A band-filling lower bound for the Hubbard model on the kagome lattice at n = 1

Spin-½ electrons move on an infinite two-dimensional lattice with sites A, B and C in each cell. Each cell's bonds, with the far end's cell offset in brackets, are A–B, A–C, B–C, B–A(1,0), C–A(0,1), B–C(1,−1). Each site has four bonds.

  H = −Σ_bonds t T_ij + Σ_sites U d_i,

with T_ij = Σ_σ (c†_iσ c_jσ + h.c.), n_i = n_i↑ + n_i↓ and d_i = n_i↑ n_i↓. Here t = 1 and U = 6. There is n = 1 electron per site, and e is the ground-state energy per site. How well does Pauli's principle for the Hubbard operators bound e?

Bounds are rounded outwards (lower ones down, upper ones up). Gaps and percentages come from the printed numbers.

All sites are equivalent, so a ground state averaged over lattice symmetries and spin rotations has ⟨n_iσ⟩ = 1/2. Split c_σ into ξ_σ = c_σ(1 − n_−σ) and η_σ = c_σ n_−σ. Their mean anticommutators are 1/2 and 1/2, with no cross term. On a site Σ_σ η†η = 2d and ξ†η = 0, so for any μ and λ, H − μN is a quadratic form in (ξ, η). Each level ε of the hopping matrix gives it the block [[ε − μ, ε − λ], [ε − λ, ε − μ + 3]]. Since 0 ≤ A†A ≤ {A, A†} for any sum A of these operators, the matching block of occupations lies between 0 and diag(1/2, 1/2). Its least energy f is the sum of the negative eigenvalues of that diagonal matrix times the form's block. They solve E² − τE + D = 0, with τ the product's trace and D its determinant. With both spins,
  e ≥ μ + 2 avg f(ε),
where avg is the mean over the levels.

At wave vector k the levels solve ε³ − (6 + 2 cos k₁ + 2 cos k₂ + 2 cos(k₁ − k₂))ε + 4 + 4 cos k₁ + 4 cos k₂ + 4 cos(k₁ − k₂) = 0. Let w sum the products of t over the walks of j steps from A to each site. By j:
    1: 1 on B(−1,0), C(0,−1), B, C. Σw² = 4.
    2: 4 on A; 1 on A(−1,0), B(−1,0), C(−1,0), B(−1,1), A(0,−1), B(0,−1), C(0,−1), B, C, A(0,1), C(1,−1), A(1,0). Σw² = 28.
    3: 7 on 4 sites; 4 on A; 2 on 10 sites; 1 on 12 sites. Σw² = 264.
    4: 28 on A; 15 on 4 sites; 12 on 4 sites; 11 on 4 sites; 6 on A(−1,1), A(1,−1); 4 on 8 sites; 3 on 4 sites; 2 on A(−1,−1), A(1,1); 1 on 16 sites. Σw² = 3004.
    5: 66 on 4 sites; 60 on A; 36 on 4 sites; 34 on 4 sites; 32 on A(−1,1), A(1,−1); 20 on 8 sites; 17 on 4 sites; 8 on A(−1,−1), A(1,1); 6 on 4 sites; 5 on 8 sites; 4 on 4 sites; 2 on 10 sites; 1 on 12 sites. Σw² = 37824.
    6: 264 on A; 196 on 4 sites; 152 on 4 sites; 139 on 4 sites; 112 on A(−1,1), A(1,−1); 79 on 8 sites; 63 on 4 sites; 44 on A(−1,−1), A(1,1); 32 on 4 sites; 29 on 8 sites; 24 on 4 sites; 12 on A(−2,2), A(2,−2); 11 on 8 sites; 7 on 8 sites; 5 on 4 sites; 3 on 4 sites; 2 on 8 sites; 1 on 16 sites. Σw² = 502784.
The moment M_j = avg ε^j is (−1)^j w at the start, and M_2j = Σw². These and longer walks give M_1 = 0, M_2 = 4, M_3 = −4, M_4 = 28, M_5 = −60, M_6 = 264, M_7 = −784 and M_8 = 3004.

A site's |t| add up to 4, so x = ε/4 lies in [−1, 1], and any polynomial p(x) ≤ f there gives a bound. It suffices that p ≤ 0, p ≤ τ and p² − τp + D ≥ 0, which exact root isolation confirms. The mean of x^j is M_j/4^j, shown rounded where it is long.
  μ = 1.6, λ = 0: τ = ε − 0.1, D = −0.05ε − 0.56, p = −1.6x² + 2x − 0.901, and 1.6 + 2(−0.901 − 1.6 × 0.25) gives e ≥ −1.0020.
  μ = 1.7, λ = 0.3: τ = ε − 0.2, D = 0.05ε − 0.575, p = 0.33x⁴ − 0.392x³ − 1.85x² + 2.334x − 0.916, and 1.7 + 2(−0.916 − 1.85 × 0.25 − 0.392 × (−0.0625) + 0.33 × 0.10938) gives e ≥ −0.9359.
  μ = 1.8, λ = 0.3: τ = ε − 0.3, D = −0.5625, p = −0.656x⁶ + 0.264x⁵ + 1.528x⁴ − 0.44x³ − 2.259x² + 2.341x − 0.929, and 1.8 + 2(−0.929 − 2.259 × 0.25 − 0.44 × (−0.0625) + 1.528 × 0.10938 + 0.264 × (−15/256) − 0.656 × 33/512) gives e ≥ −0.9138.
For the last, with each entry rounded from its exact value:
ε | τ | D | roots | f | p
−4 | −4.300 | −0.563 | −4.427, 0.127 | −4.427 | −4.481
−3 | −3.300 | −0.563 | −3.462, 0.162 | −3.462 | −3.466
−2 | −2.300 | −0.563 | −2.523, 0.223 | −2.523 | −2.532
−1 | −1.300 | −0.563 | −1.642, 0.342 | −1.642 | −1.643
0 | −0.300 | −0.563 | −0.915, 0.615 | −0.915 | −0.929
1 | 0.700 | −0.563 | −0.478, 1.178 | −0.478 | −0.486
2 | 1.700 | −0.563 | −0.284, 1.984 | −0.284 | −0.285
3 | 2.700 | −0.563 | −0.194, 2.894 | −0.194 | −0.200
4 | 3.700 | −0.563 | −0.146, 3.846 | −0.146 | −0.151

Upper bounds come from trial states. Uncorrelated sites, filled at random so as to minimize just the on-site terms, have energy 0. A Hartree–Fock state in a doubled cell (local spins up to 0.42, hardly any net spin) gives e ≤ −0.4855. Separate strips holding 8/9 of the bonds, in matrix-product states of bond dimension 120, give e ≤ −0.5479. A gap is the distance from a lower bound to −0.5479, relative to the energy 0.5479 gained over the uncorrelated sites.

Higher degrees use longer walks:
highest degree allowed | μ | λ | lower bound | gap | seconds
2 | 1.6 | 0 | −1.0020 | 83% | 0.3
4 | 1.7 | 0.3 | −0.9359 | 71% | 0.1
6 | 1.8 | 0.3 | −0.9138 | 67% | 0.2
8 | 1.8 | 0.32 | −0.9013 | 65% | 0.2
12 | 1.86 | 0.31 | −0.9008 | 64% | 0.4
16 | 2.06 | 0.32 | −0.9007 | 64% | 1
24 | 2.06 | 0.32 | −0.9007 | 64% | 4

Bounding the two parts of H separately gives −1.7350 for the free band (at degree 24) and 0 for the on-site term, a gap of 217%. The table's last row closes 70% of that. With λ = μ, so that no multiple of ξ†η = 0 is added to H − μ Σ c†c, degree 24 gives −1.2372 in place of −0.9007.

Anderson's bound instead spreads one cell of H − μN over equivalent terms of an operator h on the sites A01 B01 C01 A02 C10 A11, numbered from 1, and takes its lowest level over all particle numbers. Sites are named by position, so B10 is site B of cell (1,0). The best weights, at μ = 3.65, round to
  h = −1.22 T_12 − 0.63 T_13 − 1.29 T_23 − 2.25(T_25 + T_26)/2 − 0.15 T_34 − 0.46 T_56 + 2.25 d_1 + 9.07 d_2 + 2.88 d_3 − 0.03 d_4 + 3.83(d_5 + d_6)/2 − 1.45 n_1 − 5.24 n_2 − 1.83 n_3 + 0.05 n_4 − 2.48(n_5 + n_6)/2.
With 0, 1, 2, … electrons the lowest levels are about 0.00, −6.51, −10.29, −12.03, −13.42, −13.590, −13.588, −13.580, −13.35, −12.32, −10.99, −8.93, −3.90. The proved minimum gives e ≥ [−13.5905 + 3.65 × 3]/3 ≥ −0.8802. A separate certificate, not shown, has less rounded coefficients, and its own minimum over all particle numbers gives −0.8792.
Below, U varies, and new upper bounds are from mean-field states.
U | separate parts | degree 24 | cluster | upper bound
1.5 | −1.7350 | −1.4245 | −1.6546 | −1.3536
3 | −1.7350 | −1.2030 | −1.3529 | −0.9786
6 | −1.7350 | −0.9007 | −0.8792 | −0.5479
12 | −1.7350 | −0.5746 | −0.4308 | −0.2478
24 | −1.7350 | −0.3188 | −0.2021 | −0.1247
The cluster beats the degree-24 bound at U = 6, 12 and 24.

Result: −0.8792 ≤ e ≤ −0.5479, a gap of 60%. The lower bound comes from the separate certificate for the cluster. The best mean-field energy found, −0.4855, is too high by 0.0624 to 0.3937.